Ising model on the checkerboard lattice, with J₁, J₂, J₃, J₅ and J₅′

The infinite checkerboard lattice consists of the integer points (x, y) with x + y odd, with metric R² = x² + y². Only symmetries that also keep the grid of points with x and y both even count. Each site has a spin σ = ±1, and H = Σ J σᵢσⱼ, counting each pair once, with couplings labelled by symmetry class.

class | R² | example | pairs per site
1 | 2 | (1,0) to (0,1) | 2
2 | 4 | (−1,0) to (1,0) | 1
3 | 8 | (−1,0) to (1,2) | 2
5 | 16 | (−3,0) to (1,0) | 1
5′ | 16 | (0,1) to (4,1) | 1

Bound the ground-state energy per site, E₀, for (J₁, J₂, J₃, J₅, J₅′) = (5, 4, −1, 2, 2), (−4, 1, 1, 1, 1), (12, 3, 8, −11, 8) and (−3, 1, 1, 1, −1).

With spatial averages C = ⟨σᵢσⱼ⟩, the energy per site is E = 2J₁C₁ + J₂C₂ + 2J₃C₃ + J₅C₅ + J₅′C₅′. An inequality that holds in every state of a small cluster can be averaged over all the cluster's symmetry images. That makes it a linear constraint on these moments in any configuration, periodic or not. Below, a, b, c, … are the values on a cluster's sites, in order, and brackets give the classes of their pairs. Each step adds a constraint that the last optimum violates, and minimizes E again. The steps were picked from a wider search, with the final certificate known.

For (5, 4, −1, 2, 2), E = 10C₁ + 4C₂ − 2C₃ + 2C₅ + 2C₅′. Term by term, E ≥ −20 at the moments (C₁, C₂, C₃, C₅, C₅′) = (−1, −1, 1, −1, −1).
On the right triangle a (−1,0), b (1,0), c (0,1) [ac, bc in class 1; ab in 2], ⟨(a+b+c)²⟩ = 3 + 4C₁ + 2C₂ ≥ 1, as the sum is odd, so L₁ = 1 + 2C₁ + C₂ ≥ 0. It was −2 at the last optimum; now linear programming gives E ≥ −12 at (−1, 1, 1, −1, −1).
On the right triangle a (0,−1), b (−2,1), c (2,1) [ab, ac in 3; bc in 5′], (b+c−a)² ≥ 1 gives L₂ = 1 − 2C₃ + C₅′ ≥ 0. It was −2; now E ≥ −10 at (−1, 1, 0, −1, −1).
On (0,−1), (1,0), (2,1) [ab, bc in 1; ac in 3], (a+b+c)² ≥ 1 gives L₃ = 1 + 2C₁ + C₃ ≥ 0. It was −1; now E ≥ −9 at (−1/2, 0, 0, −1, −1).
The certificate is E + 9 = 4L₁ + (3/2)L₂ + L₃ + 2(1 + C₅) + (1/2)(1 + C₅′), in which no term is negative. From above, a search of periodic cells suggests σ = −1 only where 3x + y ≡ 1, 3 mod 8 (8-site cell). Per cell 12 of 16, 4 of 8, 8 of 16, 8 of 8 and 8 of 8 pairs are antiparallel, which matches the optimum, so E₀ = −9.
Relative to the ordering energy (a uniformly random configuration’s energy minus this one’s), 9, the gap went 122%, 33%, 11%, 0, and dropping one constraint reopens it to 78% (L₁), 33% (L₂) or 11% (L₃). For general couplings the multipliers are J₂ on L₁, (J₁ − J₂ − 2J₃)/2 on L₂, J₁ − J₂ on L₃, J₅ on (1 + C₅) and (J₂ + 2J₃ + 2J₅′ − J₁)/2 on (1 + C₅′). Varying J₂ alone, the proof holds for 3 ≤ J₂ ≤ 5.

For (−4, 1, 1, 1, 1), E = −8C₁ + C₂ + 2C₃ + C₅ + C₅′. With L₁ to L₃, E ≥ −13 at (1, −1, −1, −1, −1).
On the sites of L₃, (a−b+c)² ≥ 1 gives L₄ = 1 − 2C₁ + C₃ ≥ 0. It was −2; now E ≥ −7 at (1, −1, 1, −1, 1).
On (−1,0), (1,0), (3,0) [ab, bc in 2; ac in 5], (a+b+c)² ≥ 1 gives L₅ = 1 + 2C₂ + C₅ ≥ 0. It was −2; now E ≥ −6 at (1, 0, 1, −1, 1).
The certificate is E + 6 = L₂ + 4L₄ + (1/2)L₅ + (1/2)(1 + C₅). Take σ = −1 only where x − y ≡ 1, 3 mod 8 (8-site cell). Per cell 4 of 16, 4 of 8, 8 of 16, 8 of 8 and 8 of 8 pairs are antiparallel, and the moments are (1/2, 0, 0, −1, −1), so E₀ = −6.
Relative to the ordering energy, 6, the gap went 117%, 17%, 0, and dropping one constraint reopens it to 33% (L₂), 100% (L₄) or 17% (L₅). The simpler choice of σ = +1 everywhere has moments (1, 1, 1, 1, 1), so the certificate's nonzero terms are L₅ = 4 and 1 + C₅ = 2, and it lies (1/2)·4 + (1/2)·2 = 3 above the lower bound.

For (12, 3, 8, −11, 8), E = 24C₁ + 3C₂ + 16C₃ − 11C₅ + 8C₅′. With L₁ to L₅, E ≥ −38 at (0, −1, −1, 1, −1).
On the sites of L₂, (a+b+c)² ≥ 1 gives L₆ = 1 + 2C₃ + C₅′ ≥ 0. It was −2; now E ≥ −31 at (−1/2, 0, 0, 1, −1).
On the parallelogram a (3,0), b (−1,0), c (0,1), d (4,1) [bc, da in 1; ab in 5; cd in 5′], one of a = b, b ≠ c, c ≠ d, d ≠ a must fail. Their failure rates obey (1 − C₅)/2 + 2(1 + C₁)/2 + (1 + C₅′)/2 ≥ 1, or L₇ = 2 + 2C₁ − C₅ + C₅′ ≥ 0. It was −1; now E ≥ −28 at (−1/3, −1/3, −1/3, 1, −1/3).
On a (0,−1), b (−1,0), c (1,0), d (−2,1), e (2,1), f (0,3) [ab, ac, bd, ce in 1; bc in 2; ad, ae, df, ef in 3; be, bf, cd, cf in a further class 4, with R² = 10; af in 5; de in 5′], ⟨(2a+b+c+d+e−f)²⟩ = 9 + 12C₁ + 2C₂ + 4C₃ − 4C₅ + 2C₅′ ≥ 1, so L₈ = 4 + 6C₁ + C₂ + 2C₃ − 2C₅ + C₅′ ≥ 0. It was −4/3; now E ≥ −24 at (−1/3, 1, −1/3, 1, −1/3).
On (−3,0), (1,0), (0,1) [bc in 1; ac in 4; ab in 5], (b+c−a)² ≥ 1 gives 1 + C₁ − C₅ − C₄ ≥ 0. On a (0,−1), b (−1,0), c (−2,1), d (2,1), e (1,2) [ab, bc, de in 1; ac, ad, be in 3; ae, bd, ce in 4; cd in 5′], ⟨(a+b+c+d+e)²⟩ = 5 + 6C₁ + 6C₃ + 2C₅′ + 6C₄ ≥ 1, so 2 + 3C₁ + 3C₃ + C₅′ + 3C₄ ≥ 0. Adding these two with weights 3 and 1 cancels C₄ and leaves L₉ = 5 + 6C₁ + 3C₃ − 3C₅ + C₅′ ≥ 0. It was −4/3; now E ≥ −160/7 at (−1/7, −1/7, −1/7, 1, −5/7).
On a (1,−2), b (0,−1), c (−1,0), d (3,0), e (−2,1), f (2,1), g (1,2), k (0,3), add these lines, whose means follow the arrows:
  3(df + gk) + 2(bc + fg) + ab + ce → 12C₁
  ac + be + bf + cg → 4C₃
  −5(bk + cd) → −10C₅
  2(ag + ef) → 4C₅′
  2(af + eg) − 2(bg + cf) → 0, in class 4
  2ae − 2dk → 0, in a further class 6, with R² = 18
Over 2⁸ states the least sum is −14, so L₁₀ = 7 + 6C₁ + 2C₃ − 5C₅ + 2C₅′ ≥ 0. It was −4/7; now E ≥ −68/3 at (−1/9, −1/3, −1/3, 1, −1/3).
The certificate is E + 68/3 = (11/3)L₆ + 3L₈ + (2/3)L₉ + (1/3)L₁₀ + (4/3)(1 − C₅). Take σ = −1 only at (0,−3), (−1,−2), (3,−2), (4,−1), (−3,0), (−1,0), (1,0), (3,0), (5,0), (−2,1), (0,1), (−3,2), (1,2), (5,2), (4,3), (1,4), (0,5), (1,6), with periods (6,6), (6,−6) (36-site 3√2×3√2 cell). Per cell 40 of 72, 24 of 36, 48 of 72, 0 of 36 and 24 of 36 pairs are antiparallel, which matches the optimum, so E₀ = −68/3.
Relative to the ordering energy, 68/3, the gap went 68%, 37%, 24%, 5.9%, 0.84%, 0, and dropping one constraint reopens it to 26% (L₆), 5.9% (L₈), 2.4% (L₉) or 0.84% (L₁₀). As C₃ = −1/3 + (1/3)L₆ + (1/3)L₉ − (1/3)L₁₀ + (2/3)(1 − C₅), any configuration within ε of E₀ has −1/3 − ε ≤ C₃ ≤ −1/3 + (1/2)ε.

For (−3, 1, 1, 1, −1), E = −6C₁ + C₂ + 2C₃ + C₅ − C₅′. With L₁ to L₁₀, E ≥ −6 at (1, 0, 1, −1, 1).
On the sites of L₁, (a+b−c)² ≥ 1 gives L₁₁ = 1 − 2C₁ + C₂ ≥ 0. It was −1; now E ≥ −5 at (1, 1, 1, −1, 1).
On the parallelogram a (3,0), b (4,1), c (0,1), d (−1,0) [ab, cd in 1; da in 5; bc in 5′], one of a = b, b = c, c = d, d ≠ a must fail. Their failure rates obey 2(1 − C₁)/2 + (1 − C₅′)/2 + (1 + C₅)/2 ≥ 1, or L₁₂ = 2 − 2C₁ + C₅ − C₅′ ≥ 0. It was −2; now E ≥ −13/3 at (1/3, −1/3, −1/3, −1/3, 1).
On (1,0), (0,1), (4,1) [ab in 1; ac in 4; bc in 5′], (a−b+c)² ≥ 1 gives 1 − C₁ − C₅′ + C₄ ≥ 0. On a (0,−1), b (−1,0), c (3,0), d (2,1), e (1,2) [ab, cd, de in 1; ad, be, ce in 3; ac, ae, bd in 4; bc in 5], ⟨(b+c+e−a−d)²⟩ = 5 − 6C₁ + 6C₃ + 2C₅ − 6C₄ ≥ 1, so 2 − 3C₁ + 3C₃ + C₅ − 3C₄ ≥ 0. Adding these two with weights 3 and 1 cancels C₄ and leaves L₁₃ = 5 − 6C₁ + 3C₃ + C₅ − 3C₅′ ≥ 0. It was −4/3; now E ≥ −29/7 at (3/7, −1/7, −1/7, −5/7, 3/7).
On a (1,−2), b (0,−1), c (−1,0), d (1,0), e (3,0), f (0,1), g (2,1), k (1,2), add:
  −(bc + bd + dg + eg) − 2fk → −6C₁
  cd + de → 2C₂
  bg → C₃
  ce → C₅
  −2ak → −2C₅′
  2af − (be + cg) → 0, in class 4
Over 2⁸ states the least sum is −4, so L₁₄ = 4 − 6C₁ + 2C₂ + C₃ + C₅ − 2C₅′ ≥ 0. It was −4/7; now E ≥ −4 at (1/2, 0, 0, −1, 0).
On a (−1,−2), b (3,−2), c (0,−1), d (2,−1), e (−1,0), f (1,0), g (3,0), k (0,1), l (2,1), m (−1,2), o (3,2), add:
  −(ac + bd + ce + cf + df + dg + ek + fk + fl + gl + km + lo) → −12C₁
  2(ef + fg) → 4C₂
  cl + dk → 2C₃
  2eg + ab + mo → 4C₅
  −(am + bo) → −2C₅′
  ak + bl + cm + do − (cg + de + el + gk) → 0, in class 4
Over 2¹¹ states the least sum is −8, so L₁₅ = 4 − 6C₁ + 2C₂ + C₃ + 2C₅ − C₅′ ≥ 0. It was −1; now E ≥ −15/4 at (1/2, 1/4, 0, −1/2, 1/2).
The certificate is E + 15/4 = (9/8)L₄ + (1/8)L₁₃ + (1/8)L₁₄ + (3/8)L₁₅. Take σ = −1 only at (−1,−2), (1,−2), (−2,−1), (0,−1), (2,−1), (−1,0), (1,0), (−2,1), (0,1), (2,1), (−1,2), (1,2), with periods (8,0), (0,8) (32-site 4×4 cell). Per cell 16 of 64, 12 of 32, 32 of 64, 24 of 32 and 8 of 32 pairs are antiparallel, which matches the optimum, so E₀ = −15/4.
Relative to the ordering energy, 15/4, the gap went 60%, 33%, 16%, 10%, 6.7%, 0, and dropping one constraint reopens it to 33% (L₄), 6.7% (L₁₃), 1.3% (L₁₄) or 6.7% (L₁₅). For general couplings the multipliers are (6J₅′ − 12J₁ − 7J₂ − 8J₃ − 6J₅)/8 on L₄, −J₁ − J₂ − 2J₃ on L₁₂, (4J₁ + J₂ + 8J₃ + 2J₅ − 2J₅′)/8 on L₁₃, (J₂ − 4J₁ − 8J₃ − 6J₅ − 2J₅′)/8 on L₁₄ and (4J₁ + 3J₂ + 8J₃ + 6J₅ + 2J₅′)/8 on L₁₅. Varying J₅ alone, the proof holds for 1/2 ≤ J₅ ≤ 7/6. Below 1/2 the structure is beaten by σ = −1 only at (1,0), (0,1), (2,1), (1,2), with periods (4,0), (0,4) (8-site 2×2 cell), with moments (0, −1, −1, 1, 1).

The searches whose results were kept took 0.7 s.